Spin conditions in density-matrix bounds: ozone (O₃) with O1–O2–O3 at 165°, (10e, 8o)

The model geometry, chosen for the triplet, is C2v, with these bond lengths in Å: O1–O2, O2–O3 1.27. Angle: O1–O2–O3 131°. From there the angle O1–O2–O3 is set to 165°. H is the Coulomb Hamiltonian of 10 electrons in the 8 natural orbitals of a CASSCF/cc-pVDZ solution, averaged equally over ³B₁ and ¹A₁, with 7 inner orbitals (4 a₁, 1 b₁, 2 b₂) kept full. This finite model is defined by its integrals in double precision, and its lower bounds say nothing about the continuum.

Orbitals (C2v labels; main atomic weights):
1 (a₁): mixed; O1/O3 2p 38%, O2 2p 34%
2 (b₂): σ(O–O); O1/O3 2p 78%, O2 2p 21%
3 (b₂): σ(O–O); O1/O3 2p 78%, O2 2p 20%
4 (a₂): nonbonding π; O1/O3 2p 100%
5 (a₁): in-plane π*(O–O); O1/O3 2p 68%, O2 2p 27%
6 (b₁): π*(O–O); O1/O3 2p 69%, O2 2p 31%
7 (a₁): σ*(O–O); O1/O3 2p 63%, O2 2s 22%
8 (b₂): σ*(O–O); O2 2p 44%, O1/O3 2p 40%

The determinant Φ with occupations |22221100⟩ and unpaired spins up lies at −224.1854 hartree. E is H's lowest triplet eigenvalue, in millihartree (mEh) from there, and −E will be called the correlation energy. How much does each way of imposing the spin tighten the lower bound, and can the bounds order the triplet and the singlet of this H?

Energy bounds are rounded outwards (lower ones down, upper ones up). The gaps and percentages that follow come from the printed numbers.

⟨H⟩ is linear in the one- and two-electron density matrices (the moments), so its minimum under conditions that every state obeys is a lower bound, here certified in interval arithmetic. The minimizing moments are called the optimum. With annihilators a, occupations n = a†a and their total N, ⟨B†B⟩ ≥ 0 for any linear combination B of monomials aa (D), a†a† (Q) or a†a (G). For aaa (T1) or a†aa (T2), the three-electron terms cancel in ⟨B†B + BB†⟩ ≥ 0. T2′ is ⟨B†B + CC†⟩ ≥ 0, where C is of type a†aa and B adds single annihilators to it.

Full CI (384 ³B₁ functions) gives a state Ψ with the leading weights |22221100⟩ 0.879, |21212200⟩ 0.032, |22111210⟩ 0.017, |22112200⟩ 0.013, |21122110⟩ 0.0097, |22021120⟩ 0.0060 and occupations 1.971, 1.939, 1.925, 1.927, 1.057, 1.070, 0.080, 0.029. Ψ proves E ≤ −159.150 and is numerically exact, so a lower bound's gap to that is its own slack. The lowest singlet (¹A₁, led by |22222000⟩ 0.798, |22202200⟩ 0.077) is at most −143.172, the lowest quintet (⁵A₂, led by |22121110⟩ 0.503, |21221110⟩ 0.424) is at most 47.3 and the lowest septet (⁷B₂, led by |21211111⟩ 0.538, |22111111⟩ 0.391) is at most 659.4.

With only ⟨X(N − 10)⟩ = 0, for X = 1 or a†a, every spin is admitted. ⟨X(S_z − 1)⟩ = 0 admits every S ≥ 1. ⟨S²⟩ = 2 on spin-averaged moments admits mixtures, such as 2/3 singlet and 1/3 quintet (2/3×0 + 1/3×6 = 2). Those trial states give 2/3×(−143.172) + 1/3×47.3 ≈ −79.7, which is above E, so this mixture does no harm. One can also fix ⟨S²⟩ together with any S_z of the triplet. In the top component, S_z = 1, which is Ψ's and has 6 ↑ and 4 ↓ electrons, ⟨S₋S₊⟩ = 2 − 1×2 = 0, so ⟨XS₊⟩ = 0 as well.

Lower bounds on E, with gaps over the correlation energy (– was not run):
imposed | moments | DQG | DQG+T1 | DQG+T1+T2′ | seconds | ⟨S²⟩ at DQG
no spin | 334 | −192.4 (21%) | −183.4 (15%) | −162.84 (2.3%) | 0.3/0.8/3.8 | 1.76
S², averaged | 334 | −191.0 (20%) | −181.6 (14%) | −162.84 (2.3%) | 0.3/0.7/3.8 | 2.00
S_z = 1 alone | 840 | −177.52 (12%) | −169.58 (6.6%) | – | 1.4/3.0 | 2.02
S², S_z = 0 | 840 | −189.7 (19%) | −180.2 (13%) | – | 1.6/2.8 | 2.00
S², S_z = 1, S₊ | 840 | −177.08 (11%) | −169.37 (6.4%) | −160.565 (0.89%) | 1.5/3.0/20 | 2.00

The top component closes 44% of the averaged DQG gap.

With S_z = 1 alone, the DQG optimum breaks ⟨XS₊⟩ = 0 for X = a†₅↓a₅↑.
term of XS₊ | Ψ | that optimum
a†₁↑a†₅↓a₅↑a₁↓ | −0.001 | 0.000
a†₂↑a†₅↓a₅↑a₂↓ | −0.001 | −0.001
a†₃↑a†₅↓a₅↑a₃↓ | 0.000 | 0.003
a†₄↑a†₅↓a₅↑a₄↓ | 0.000 | 0.000
n₅↓ − n₅↑n₅↓ | 0.004 | 0.010
a†₅↓a†₆↑a₆↓a₅↑ | 0.000 | 0.003
a†₅↓a†₇↑a₇↓a₅↑ | −0.001 | −0.001
a†₅↓a†₈↑a₈↓a₅↑ | −0.002 | −0.003
sum | −0.001 (0 before rounding) | 0.011

Even in the top component, the DQG optimum violates T1, for example on orbitals 2 [σ(O–O)], 5 [in-plane π*(O–O)] and 8 [σ*(O–O)]. For B = a₈↓a₅↓a₂↓ (braces are anticommutators), {B†, B} = n₂↓n₅↓n₈↓ + (1−n₂↓)(1−n₅↓)(1−n₈↓) = 1 − n₂↓ − n₅↓ − n₈↓ + n₂↓n₅↓ + n₂↓n₈↓ + n₅↓n₈↓ has the mean 0.001 in Ψ, but −0.004 in that optimum. Alone, this inequality gives E ≥ −176.94, closing 0.8% of the gap.

There too, the DQG optimum violates T2, for example on orbitals 4 [nonbonding π], 5 [in-plane π*(O–O)], 6 [π*(O–O)] and 7 [σ*(O–O)]. Take B₁ = a†₅↓a₆↓a₄↓ and B₂ = a†₇↓a₆↓a₄↓.
rounded mean of | Ψ | DQG
{B₁†, B₁} = n₄↓(1−n₅↓)n₆↓ + (1−n₄↓)n₅↓(1−n₆↓) = n₅↓ − n₄↓n₅↓ + n₄↓n₆↓ − n₅↓n₆↓ | 0.001 | 0.000
{B₂†, B₂} = n₄↓n₆↓(1−n₇↓) + (1−n₄↓)(1−n₆↓)n₇↓ | 0.002 | −0.001
{B₁†, B₂} = −[n₄↓n₆↓ − (1−n₄↓)(1−n₆↓)]a†₇↓a₅↓ = (1 − n₄↓ − n₆↓)a†₇↓a₅↓ | 0.000 | −0.004
The last column's −0.001 for B₂ is already impossible, and the cross term makes it worse. For B = B₁ + B₂, ⟨B†B + BB†⟩ = 0.000 − 0.001 − 2×0.004 = −0.009, against 0.003 in Ψ. Alone, this 2×2 block gives E ≥ −177.00, closing 0.4% of the gap.

With averaged moments, the DQG optimum violates T1, for example on orbitals 2 [σ(O–O)], 5 [in-plane π*(O–O)] and 8 [σ*(O–O)]. For B = a₈↑a₅↑a₂↑, {B†, B} = n₂↑n₅↑n₈↑ + (1−n₂↑)(1−n₅↑)(1−n₈↑) = 1 − n₂↑ − n₅↑ − n₈↑ + n₂↑n₅↑ + n₂↑n₈↑ + n₅↑n₈↑ has the mean 0.004 in the averaged Ψ, but −0.004 in that optimum.

The singlet is bounded with averaged moments and ⟨S²⟩ = 0. With the top component's bounds and the two trial energies, that encloses its height above the triplet.
conditions | singlet ≥ | at least | at most
DQG | −172.1 | −172.1 − (−159.150) = −12.950 | −143.172 − (−177.08) = 33.908
DQG+T1 | −163.3 | −163.3 − (−159.150) = −4.150 | −143.172 − (−169.37) = 26.198
DQG+T1+T2′ | −145.93 | −145.93 − (−159.150) = 13.220 | −143.172 − (−160.565) = 17.393
DQG+T1+T2′ proves that the triplet is the lower of the two in these orbitals, and the last rung pins the splitting to a width of 4.173, or 26% of the trial energies' difference.